The magnetization curve of the spin-(½, 1, 1, 1) Heisenberg AB₃ chain

Each cell n ∈ ℤ has spins aₙ, bₙ, cₙ and dₙ of lengths ½, 1, 1 and 1 (ħ = 1), and

H = H₀ − h Sᶻ_total, with H₀ = Σₙ [aₙ·bₙ + aₙ·cₙ + aₙ·dₙ + bₙ·aₙ₊₁ + cₙ·aₙ₊₁ + dₙ·aₙ₊₁].

Bound M, the ground state's Sᶻ per cell, for h ≥ 0.

Bounds on energies, M and h are rounded outwards (lower ones down, upper ones up). Widths come from the printed bounds.

Let e(h) be the ground-state energy per cell. At h = 5.4, the translates of

K = a₁·b₁ + a₁·c₁ + a₁·d₁ + b₁·a₂ + c₁·a₂ + d₁·a₂ − 2.7 aᶻ₁ − 2.7 aᶻ₂ − 5.4 bᶻ₁ − 5.4 cᶻ₁ − 5.4 dᶻ₁

add up to H. The lowest sectors of K begin at −11.102 for total Sᶻ = 1 (22 states), −17.0244 for 2 (13), −16.769 for 3 (5) and −15.9 for 4 (1). So e(5.4) ≥ −17.025.

Below, L ≤ e comes in the same way from clusters of up to eight spins, with optimized weights. These are separate certificates, which are not printed, and L(5.4) = −17.001 improves on the bound from K. A matrix-product state with ⟨H₀⟩ ≤ ε and magnetization m (both rounded safely) gives e ≤ U = ε − hm, rounded up. Reversing all spins shows that M ≥ 0 for h > 0. A ground state at h is a trial state at h′, so (h′ − h)M ≤ U(h) − L(h′), and the best h′ on each side gives the last column. A cluster certificate proves M = 3.5 for h > 7.001.

h | ε | m | U | L | proved M
0 | −3.4818 | 2.5 | −3.4818 | −3.50001 | within ±2.51
0.6 | −3.4818 | 2.5 | −4.9818 | −5.001 | 2.469 to 2.504
1.2 | −3.4818 | 2.5 | −6.4818 | −6.501 | 2.484 to 2.505
1.8 | −3.4818 | 2.5 | −7.9818 | −8.001 | 2.489 to 2.506
2.4 | −3.4818 | 2.5 | −9.4818 | −9.501 | 2.492 to 2.507
3 | −3.4818 | 2.5 | −10.9818 | −11.001 | 2.493 to 2.508
3.6 | −3.4818 | 2.5 | −12.4818 | −12.501 | 2.494 to 2.511
4.2 | −3.4818 | 2.5 | −13.9818 | −14.001 | 2.495 to 2.516
4.8 | −3.4818 | 2.5 | −15.4818 | −15.501 | 2.496 to 2.530
5.4 | −3.4818 | 2.5 | −16.9818 | −17.001 | 2.496 to 2.559
6 | −2.4963 | 2.6657 | −18.4905 | −18.517 | 2.49 to 3.02
6.6 | −0.0409 | 3.0568 | −20.2157 | −20.30001 | 2.83 to 3.31
7.2 | 3 | 3.5 | −22.2 | −22.2 | 3.5

The trial energy −3.4818 − 2.5h exceeds L(0) by at most 0.0183 and L(5.4) by at most 0.0192, so 2.5 − 0.0183/h ≤ M ≤ 2.5 + 0.0192/(5.4 − h) in between. For 1.35 ≤ h ≤ 4.05, this keeps M within 2.486 to 2.515, where 5/2 is 5/7 of saturation. The trial state at h = 0 has, averaged over n, ⟨aᶻₙ⟩ = −0.424, ⟨bᶻₙ⟩ = 0.975, ⟨cᶻₙ⟩ = 0.975, ⟨dᶻₙ⟩ = 0.975, ⟨aₙ·bₙ⟩ = −0.580, ⟨aₙ·cₙ⟩ = −0.580, ⟨aₙ·dₙ⟩ = −0.580, ⟨bₙ·aₙ₊₁⟩ = −0.580, ⟨cₙ·aₙ₊₁⟩ = −0.580 and ⟨dₙ·aₙ₊₁⟩ = −0.580.

At h = 3, the rows 0 and 5.4 give (−3.50001 + 10.9818)/3 ≤ M ≤ (−10.9818 + 17.001)/2.4. That interval depends on the cluster (a run of sites in the order a₁, b₁, c₁, d₁, a₂, …) as follows.

best of up to three clusters of each length, by the sum of both L | L(0) | L(5.4) | M(3) | width, as a part of saturation | time
a₁…a₂ | −4.00001 | −17.025 | 2.32 to 2.52 | 5.7% | 0.06 s
a₁…b₂ | −3.903 | −17.018 | 2.35 to 2.52 | 4.9% | 0.1 s
a₁…c₂ | −3.788 | −17.01 | 2.39 to 2.52 | 3.7% | 0.2 s
first table (up to 8 spins) | −3.50001 | −17.001 | 2.493 to 2.508 | 0.43% | 0.4 s

The rounded table can't prove an exactly flat plateau, but it limits how wide one can be. A state of magnetization M has ⟨H₀⟩ ≥ L + hM for every row of the first table. To be a ground state it must lie at or below every trial energy, which is possible only between the fields listed here for chosen values of M.

M | ⟨H₀⟩ ≥ | lowest h | highest h
1/2 | −3.50001 | 0 | (−3.4818 + 3.50001)/(2.5 − 0.5) ≤ 0.01
3/2 | −3.50001 | 0 | (−3.4818 + 3.50001)/(2.5 − 1.5) ≤ 0.02
5/2 | −3.50001 | 0 | (−2.4963 + 3.50001)/(2.6657 − 2.5) ≤ 6.06